Weighted clusters for the spin-1 Heisenberg model on the stacked square-kagome lattice, J = (1, 1, 1, 1)

Spins 1 sit on the infinite stacked square-kagome lattice (identical layers directly above each other). Its 3D cell has six sites (A1, A2, B1 to B4), and B2(0,1,0) is B2 shifted by (0,1,0) cells. Each cell's 18 bonds form four symmetry classes:
class 1, J₁ = 1: A1–B1, A1–B2(0,1,0), A1–B3, A1–B4(0,1,0), A2–B1(−1,0,0), A2–B2(−1,0,0), A2–B3, A2–B4 (in a layer, making sheets)
class 2, J₂ = 1: B1–B2, B1–B3, B2–B4, B3–B4 (in a layer, making squares)
class 3, J₃ = 1: A1–A1(0,0,1), A2–A2(0,0,1) (between layers, making chains)
class 4, J₄ = 1: B1–B1(0,0,1), B2–B2(0,0,1), B3–B3(0,0,1), B4–B4(0,0,1) (between layers, making chains)
H = Σ J Sᵢ·Sⱼ counts each bond once, with ħ = 1. Bound the ground-state energy per site, e.

Bounds are rounded outwards (lower ones down, upper ones up). Unless stated otherwise, gaps and percentages come from the printed numbers.

Let c₁, c₂, c₃, c₄ be the means of ⟨S·S⟩ over each class. Then e = (4/3)c₁ + (2/3)c₂ + (1/3)c₃ + (2/3)c₄. Adding angular momenta shows 4c₁ + 2c₃ ≥ −7 on a six-arm star (A1, B1, B3, A1(0,0,1), A1(0,0,−1), B2(0,1,0), B4(0,1,0)) and 2c₁ + 2c₂ + 2c₄ ≥ −7 on a six-arm star (B1, A1, B2, B3, A2(1,0,0), B1(0,0,1), B1(0,0,−1)). Multiplying by 1/6 and 1/3 and summing gives e ≥ −3.5000.

Any state bounds e from above. These repeat a unit along the given cell vectors, perhaps with commuting or disjoint gates on top, so that interval arithmetic can evaluate them on the infinite lattice.
optimized unit | repeated by | e ≤
twelve unentangled spins | (1,0,0) (0,1,0) (0,0,2) | −2 + 10⁻⁶
twelve spins with 36 commuting gates exp(−iθSᶻSᶻ), one a bond, in local axes | (1,0,0) (0,1,0) (0,0,2) | −2.2650
two 10-site and one 4-site cluster | (1,1,0) (1,−1,1) (0,0,2) | −2.1630
two 10-site and one 4-site cluster joined by six 3-site and three 2-site gates | (1,1,0) (1,−1,1) (0,0,2) | −2.2275

For Anderson's cluster bound, spread one cell's total couplings, 8 for c₁, 4 for c₂, 2 for c₃ and 4 for c₄, over the matching terms in a cluster, to make an operator W. Averaged over its symmetry copies, ⟨W⟩ = 6e in the ground state, so e ≥ λ/6 for its lowest eigenvalue λ. The weights can be tuned, and other terms added with weights that cancel over equivalent places, since neither changes that average. These are five of 22 clusters tried with tuned weights, each the best trade-off of bound and simplicity in its size range, except IV, picked as a weaker contrast:
I, a class-3 bond with four of its ten neighbours: A1, A1(0,0,1), B1, B1(0,0,1), B3, B2(0,1,0)
II, A1 with four of its six neighbours and two further sites: A1, B1, B3, A1(0,0,1), A1(0,0,−1), B1(0,0,1), B1(0,0,−1)
III, a class-1 bond with six of its nine neighbours: A1, B1, B3, A1(0,0,1), A1(0,0,−1), B1(0,0,1), B1(0,0,−1), A2(1,0,0)
IV, a square with four of its 14 neighbours: B1, B2, B2(0,0,1), B1(0,0,1), A1, A1(0,−1,0), A1(0,0,1), A1(0,−1,1)
V, a class-1 bond with seven of its nine neighbours and one further site: A1, B1, B3, B2, A2(1,0,0), A1(0,0,1), A1(0,0,−1), B1(0,0,1), B1(0,0,−1), B4

The table has certified lower bounds on e, with the number of free weights in brackets. The gap is from a row's best bound to the best trial state's energy, relative to that energy's magnitude, 2.2650.
cluster | sites | bonds by class | equal weights | tuned weights | added pair terms | added four-site terms | gap | seconds
I | 6 | 4+1+1+1 | −3.4195 | −3.0182 (3) | −2.9891 (12) | −2.9881 (15) | 32% | 0.2
II | 7 | 4+1+2+2 | −3.3177 | −2.7487 (2) | −2.7221 (8) | −2.7212 (11) | 20% | 0.4
III | 8 | 5+1+2+2 | −3.2689 | −2.7407 (3) | −2.6673 (12) | −2.6667 (18) | 18% | 1
IV | 8 | 4+2+2+2 | −3.9901 | none free | none free | none free | 76% | <0.1
V | 10 | 6+4+2+2 | −3.3057 | −2.6294 (7) | −2.5782 (32) | not run | 14% | 39
On V, tuned weights close 65% of the gap from −3.3057 and added pair terms 4.9%. The 7 sites of II beat the 8 of IV by 1.2689.

Number the sites of V from 1 to 10. Each row's terms share its weight evenly.
for | terms | equal weight | mean in a ground state of that W | tuned weight
c₁ | 1–2 | 4/3 | −0.999 | 3.2
c₁ | 1–3 | 4/3 | −1.104 | 2.3
c₁ | 2–5 | 4/3 | −0.747 | 1.8
c₁ | 4–5 | 4/3 | −1.561 | 0.8
c₁ | 6–8, 7–9 | 8/3 | −1.532 | −0.1
c₂ | 2–3 | 1 | 0.426 | 2.5
c₂ | 2–4 | 1 | 0.339 | 1.5
c₂ | 3–10 | 1 | −1.541 | 0
c₂ | 4–10 | 1 | −1.315 | 0
c₃ | 1–6, 1–7 | 2 | −1.204 | 2
c₄ | 2–8, 2–9 | 4 | −1.342 | 4
Equal weights let c₂ be −1.541 on 3–10 but 0.426 on the equivalent 2–3. Tuning gives these two terms the weights 0 and 2.5, and both means become −0.511 in a mixture of the tuned W's lowest states. For total Sᶻ = 1, 2, 3, 4, 5, W's lowest levels are −15.7791, −15.7791, −15.7791, −15.7759, −15.7092, and no other sector goes below the least of them. With these rounded weights, interval Cholesky factorization proves W ≥ −15.7792, so e ≥ −2.6299. The table's −2.6294 comes from a separate certificate, with the weights tuned to seven decimals.

That optimum still tells apart operators that the lattice makes equivalent. Added terms equalize the sets (a) and (b) in turn, each the best of up to four tried, using seven of the 25 further free weights.
set | added terms | mean just before its turn | weight
(a) | (S·S)² on 1–2 | 1.727 | 0.34
(a) | (S·S)² on 1–3 | 1.494 | −0.28
(a) | (S·S)² on 2–5 | 1.695 | 0.21
(a) | (S·S)² on 4–5 | 1.004 | −0.34
(a) | (S·S)² on 6–8, 7–9 | 1.755 | 0.07
(b) | (S·S)² on 2–3 | 1.488 | −0.15
(b) | (S·S)² on 2–4 | 1.538 | 0.15
(b) | (S·S)² on 3–10 | 1.716 | 0
(b) | (S·S)² on 4–10 | 1.677 | 0
The eleven earlier weights are now 3.13, 1.83, 2.15, 0.87, 0.02, 2.14, 1.86, 0, 0, 2, 4. With this rounding, W ≥ −15.5540, so e ≥ −2.5924, a gain of 0.0375. With unrounded weights, the two steps bring 98% and 2% of the gain. The table's −2.5782 comes from a separate certificate, with all 32 free weights tuned to seven decimals.

The best lower bound is the table's entry for V with added pair terms, whose certificate isn't printed. So −2.5782 ≤ e ≤ −2.2650, which is 0.2650 to 0.5782 below the unentangled state's −2.
uncertified mean | optimum of cluster V | best trial state | difference × coefficient in e
c₁ | −0.7202 | −0.5625 | 0.2103
c₂ | −0.5248 | −0.5625 | −0.0251
c₃ | −1.3111 | −1.1401 | 0.0570
c₄ | −1.2465 | −1.1401 | 0.0709
The last column adds up to 0.3131, which differs from cluster V's gap of 0.3132 owing to rounding.

Retuning cluster III, without added terms, at other values of J₄ gives these bounds, beside its uncertified means:
J₄ | e ≥ | c₁ | c₂ | c₃ | c₄
0.25 | −2.2220 | −0.82 | −0.99 | −1.01 | −0.77
0.5 | −2.3708 | −0.79 | −0.95 | −1.05 | −0.99
0.75 | −2.5473 | −0.78 | −0.88 | −1.10 | −1.12
1.25 | −2.9453 | −0.75 | −0.77 | −1.16 | −1.25
1.5 | −3.1576 | −0.74 | −0.72 | −1.18 | −1.29
2 | −3.5978 | −0.73 | −0.64 | −1.22 | −1.34
Used as a trial state at another J₄, the original ground state has energy e + ((2/3)c₄)(J₄ − 1), which can't be below that row's bound. Since e ≤ −2.2650, J₄ = 0.25 gives c₄ ≤ (−2.2220 + 2.2650)/(−0.5) ≤ −0.086.